Chiral XY chain with a biquadratic coupling in the potential 0.3(1 − cos x) + 0.2(1 − cos 2x)

An infinite classical chain has planar spins at angles xᵢ, and H = Σ [W(xᵢ₊₁ − xᵢ) + V(xᵢ)], with W(d) = 1 − cos(d − a) + 0.5(1 − cos 2d) and V(x) = 0.3(1 − cos x) + 0.2(1 − cos 2x). Bound the least energy per site, E₀, over all configurations and mean twists, for a = 35°, 70°, 90°, 120°, 145° and 170°.

Bounds are rounded outwards (lower ones down, upper ones up) after allowing for numerical error, so even a round value can move by one in the last place. Gaps come from the printed bounds.

Give the link from x to y the energy W(y − x) + (V(x) + V(y))/2 + u(y) − u(x). For any bounded u the last two terms telescope, so the cheapest link bounds E₀ from below. The symmetry (x, y) → (−y, −x) allows an odd u, so take u = Σ bₘ sin mx, with m = 1 to n. A linear program chooses the bₘ, and interval arithmetic on a refined grid, with a bound on the curvature between its points, proves each minimum. By periodicity only |y − x − a| ≤ π matters.

For a = 35°, the trial state, from a search of periodic ones, has every x = 0°. It gives E₀ ≤ 0.18085, while states with mean steps of 51.4° and 60° lie 320% and 375% higher (such comparisons use unrounded energies, and omit rivals with periods over 7 sites, which can lie closer or slightly lower). With u = 0 a cheapest link runs from about −5° to 5°, and changes sin x by 0.17, which a chain cannot do on average. Percentages are relative to the upper bound.

n | bₘ | lower bound | gap
0 | – | 0.1278 | 29%
1 | 0.58 | 0.18084 | 0.0055%

For a = 70°, the trial state has every x = 0°. It gives E₀ ≤ 0.65798, while states with mean steps of 51.4° and 60° lie 33% and 39% higher. With u = 0 a cheapest link runs from about −10° to 10°, and changes sin x by 0.35.

n | bₘ | lower bound | gap
0 | – | 0.490 | 26%
1 | 0.61 | 0.6373 | 3.1%
2 | 0.655, 0.138 | 0.65796 | 0.0030%

For a = 90°, the trial state takes x = −7.3°, 7.3°, 26.1°, 180°, 333.9° and repeats 360° further on, a mean step of 72°. It gives E₀ ≤ 0.94314, while states with mean steps of 60° and 51.4° lie 0.12% and 0.60% higher. With u = 0 a cheapest link runs from about −13° to 13°, and changes sin x by 0.45.

n | bₘ | lower bound | gap
0 | – | 0.781 | 17%
1 | 0.296 | 0.8925 | 5.4%
2 | 0.188, 0.115 | 0.9259 | 1.8%
3 | −0.011, 0.098, 0.097 | 0.93897 | 0.44%
5 | not listed | 0.94274 | 0.042%

For a = 120°, the trial state takes x = 0°, 180° and repeats 360° further on, a mean step of 180°. It gives E₀ ≤ 0.80001, while states with mean steps of 144° and 154.3° lie 3.3% and 3.8% higher. With u = 0 a cheapest link runs from about 6° to 167°, and changes sin x by 0.12.

n | bₘ | lower bound | gap
0 | – | 0.660 | 18%
1 | 0.02 | 0.662 | 17%
2 | 0.049, −0.266 | 0.7733 | 3.3%
3 | 0.0424, −0.2603, −0.0103 | 0.7778 | 2.8%
5 | not listed | 0.79495 | 0.63%
8 | not listed | 0.79954 | 0.059%

For a = 145°, the trial state takes x = 0°, 180° and repeats 360° further on, a mean step of 180°. It gives E₀ ≤ 0.48085, while states with mean steps of 154.3° and 144° lie 40% and 44% higher. With u = 0 a cheapest link runs from about 3° to 172°, and changes sin x by 0.087.

n | bₘ | lower bound | gap
0 | – | 0.4260 | 11%
1 | 0.02 | 0.4264 | 11%
2 | 0, −0.3 | 0.48073 | 0.025%

For a = 170°, the trial state takes x = 0°, 180° and repeats 360° further on, a mean step of 180°. It gives E₀ ≤ 0.31520, while states with mean steps of 154.3° and 144° lie 74% and 104% higher. With u = 0 a cheapest link runs from about 1° to 178°. A step is skipped if the linear program's unrounded optimum gains under 0.1% on the step before.

n | bₘ | lower bound | gap
0 | – | 0.31041 | 1.5%
1 | – | gains under 0.1% | –
2 | 0, −0.08 | 0.31516 | 0.013%

The lower bounds took 5 s.